Weighted clusters for the SU(3) Heisenberg model on the J₁–J₂–J₃ square lattice, J = (1, 0.5, 0.5)

SU(3) spins, each with three colours, sit on the infinite J₁–J₂–J₃ square lattice. Its 2D cell has one site (A), and A(1,0) is A shifted by (1,0) cells. Each cell's six bonds form three symmetry classes:
class 1, J₁ = 1: A–A(1,0), A–A(0,1) (first neighbours, making a connected net)
class 2, J₂ = 0.5: A–A(1,1), A–A(1,−1) (second neighbours, making separate nets)
class 3, J₃ = 0.5: A–A(2,0), A–A(0,2) (third neighbours, making separate nets)
H = Σ J Pᵢⱼ counts each bond once. Pᵢⱼ swaps two sites' colours. Bound the ground-state energy per site, e.

Bounds are rounded outwards (lower ones down, upper ones up), and a tiny safety margin can shift even round values. Unless stated otherwise, gaps and percentages come from the printed numbers.

Let p₁, p₂, p₃ be the means of ⟨P⟩ over each class. Then e = 2p₁ + p₂ + p₃. The contents of Young diagrams with at most three rows show 4p₁ + 4p₃ ≥ −2 on an eight-arm star, 4p₁ + 4p₂ + 4p₃ ≥ −2 on a twelve-arm star and 7p₁ + 4p₂ + 2p₃ ≥ −3 on a complete multipartite graph of 1 + 1 + 6 sites (A, A(1,0), A(−1,0), A(0,1), A(0,−1), A(2,0), A(1,1), A(1,−1)). Multiplying by 0.1, 0.05 and 0.2 and summing gives e ≥ −0.9000.

Any state bounds e from above. These repeat a unit along the given cell vectors, perhaps with commuting or disjoint gates on top, so that interval arithmetic can evaluate them on the infinite lattice.
optimized unit | repeated by | e ≤
three unentangled spins | (1,1) (1,−2) | 0.5 + 10⁻⁶
two 9-site clusters | (3,3) (3,−3) | 0.0350
two 9-site clusters joined by six 3-site gates | (3,3) (3,−3) | −0.0049

For Anderson's cluster bound, spread one cell's total couplings, 2 for p₁, 1 for p₂ and 1 for p₃, over the matching terms in a cluster, to make an operator W. Averaged over its symmetry copies, ⟨W⟩ = e in the ground state, so e ≥ λ for its lowest eigenvalue λ. The weights can be tuned, and other terms added with weights that cancel over equivalent places, since neither changes that average. These are five of 38 clusters tried with tuned weights, each the best trade-off of bound and simplicity in its size range, except IV, picked as a weaker contrast:
I, a 5-site simplex with one of its 20 neighbours: A, A(1,0), A(−1,0), A(0,1), A(0,−1), A(−2,0)
II, a square with four of its 24 neighbours: A, A(1,0), A(1,2), A(0,2), A(0,1), A(1,1), A(−1,1), A(2,1)
III, a tetrahedron with five of its 20 neighbours: A, A(1,0), A(−1,0), A(0,−1), A(0,1), A(0,−2), A(0,2), A(1,−1), A(−1,−1)
IV, A with eight of its twelve neighbours: A, A(1,0), A(−1,0), A(0,1), A(0,−1), A(2,0), A(−2,0), A(0,2), A(0,−2)
V, a tetrahedron with seven of its 20 neighbours: A, A(1,0), A(0,−1), A(1,−1), A(−1,−2), A(−1,−1), A(0,−2), A(−1,0), A(1,−2), A(0,1), A(2,−1)

The table has certified lower bounds on e, with the number of free weights in brackets. The gap is from a row's best bound to the best trial state's energy, relative to 1.3382, that state's depth below the infinite-temperature energy 4/3.
cluster | sites | bonds by class | equal weights | tuned weights | added pair terms | added three-site terms | gap | seconds
I | 6 | 5+4+3 | −1.3087 | −1.0001 (6) | none free | −1.0001 (12) | 74% | 0.3
II | 8 | 9+8+4 | −0.9025 | −0.7883 (5) | −0.7701 (6) | −0.6536 (14) | 48% | 0.9
III | 9 | 10+8+5 | −0.9179 | −0.5797 (13) | −0.5701 (17) | −0.5322 (51) | 39% | 4
IV | 9 | 8+4+6 | −1.0947 | −0.7021 (2) | none free | −0.6918 (4) | 51% | 0.7
V | 11 | 14+12+8 | −0.7577 | −0.5169 (16) | −0.5154 (24) | not run | 38% | 14
On V, tuned weights close 32% of the gap from −0.7577 and added pair terms 0.20%.

Number the sites of III from 1 to 9. Each row's terms share its weight evenly.
for | terms | equal weight | mean in a ground state of that W | tuned weight
p₁ | 1–2, 1–3 | 0.4 | −0.324 | 0.6665
p₁ | 1–4 | 0.2 | 0.688 | 0.4776
p₁ | 1–5 | 0.2 | −0.480 | 0.3316
p₁ | 2–8, 3–9 | 0.4 | −0.470 | 0.0624
p₁ | 4–6 | 0.2 | −0.290 | 0.1446
p₁ | 4–8, 4–9 | 0.4 | −0.643 | 0.2857
p₁ | 5–7 | 0.2 | −0.945 | 0.0316
p₂ | 1–8, 1–9 | 0.25 | 0.093 | 0.4454
p₂ | 2–4, 3–4 | 0.25 | −0.048 | 0.2456
p₂ | 2–5, 3–5 | 0.25 | 0.435 | 0.1758
p₂ | 6–8, 6–9 | 0.25 | 0.387 | 0.1332
p₃ | 1–6 | 0.2 | −0.198 | 0.3747
p₃ | 1–7 | 0.2 | −0.515 | 0.3372
p₃ | 2–3 | 0.2 | −0.475 | 0.0514
p₃ | 4–5 | 0.2 | −0.111 | 0.199
p₃ | 8–9 | 0.2 | −0.475 | 0.0377
Equal weights let p₁ be −0.945 on 5–7 but 0.688 on the equivalent 1–4. Tuning gives these two terms the weights 0.032 and 0.48, and both means become −0.238 in a mixture of the tuned W's lowest states. For the Young diagrams [4,4,1], [4,3,2], [5,3,1], [5,2,2], [6,2,1], W's lowest levels are −0.5797, −0.5796, −0.5736, −0.5663, −0.5341, and no other sector goes below the least of them. With these rounded weights, interval Cholesky factorization proves W ≥ −0.5797, so e ≥ −0.5797.

That optimum still tells apart operators that the lattice makes equivalent. Added terms equalize the sets (a) and (b) in turn.
set | added terms | mean just before its turn | weight
(a) | P on 2–6, 3–6 | 0.591 | 0.0317
(a) | P on 2–7, 3–7 | 0.333 | −0.0798
(a) | P on 2–9, 3–8 | 0.683 | 0.0349
(a) | P on 5–8, 5–9 | 0.578 | 0.0132
(b) | P on 4–7 | 0.764 | −0.0408
(b) | P on 5–6 | 0.850 | 0.0408
The 16 earlier weights are now 0.6838, 0.4701, 0.3153, 0.0849, 0.1553, 0.2761, 0.0145, 0.456, 0.2965, 0.14, 0.1075, 0.3582, 0.3489, 0.0605, 0.2005, 0.0319. With this rounding, W ≥ −0.5701, so e ≥ −0.5701, a gain of 0.0096. With unrounded weights, the two steps bring 80% and 20% of the gain.

The best lower bound is the table's entry for V with added pair terms, whose certificate isn't printed. So −0.5154 ≤ e ≤ −0.0049, which is 0.5049 to 1.0154 below the unentangled state's 0.5.
uncertified mean | optimum of cluster V | best trial state | difference × coefficient in e
p₁ | −0.2880 | −0.2432 | 0.0896
p₂ | 0.3917 | 0.3801 | −0.0116
p₃ | −0.3310 | 0.1013 | 0.4323
The last column adds up to 0.5103, which differs from cluster V's gap of 0.5105 owing to rounding.

Retuning cluster III, without added terms, at other values of J₃ gives these bounds, beside its uncertified means:
J₃ | e ≥ | p₁ | p₂ | p₃
−0.1 | −0.8485 | −0.26 | −0.17 | 0.81
0.1 | −0.5886 | −0.31 | −0.05 | 0.43
0.3 | −0.5031 | −0.34 | 0.16 | 0.02
0.7 | −0.7900 | −0.07 | 0.26 | −0.65
0.9 | −1.0802 | 0.04 | 0.25 | −0.79
1.3 | −1.7704 | 0.16 | 0.27 | −0.91
Used as a trial state at another J₃, the original ground state has energy e + (2p₃)(J₃ − 0.5), which can't be below that row's bound. Since e ≤ −0.0049, J₃ = −0.1 gives p₃ ≤ (−0.8485 + 0.0049)/(−1.2) ≤ 0.703.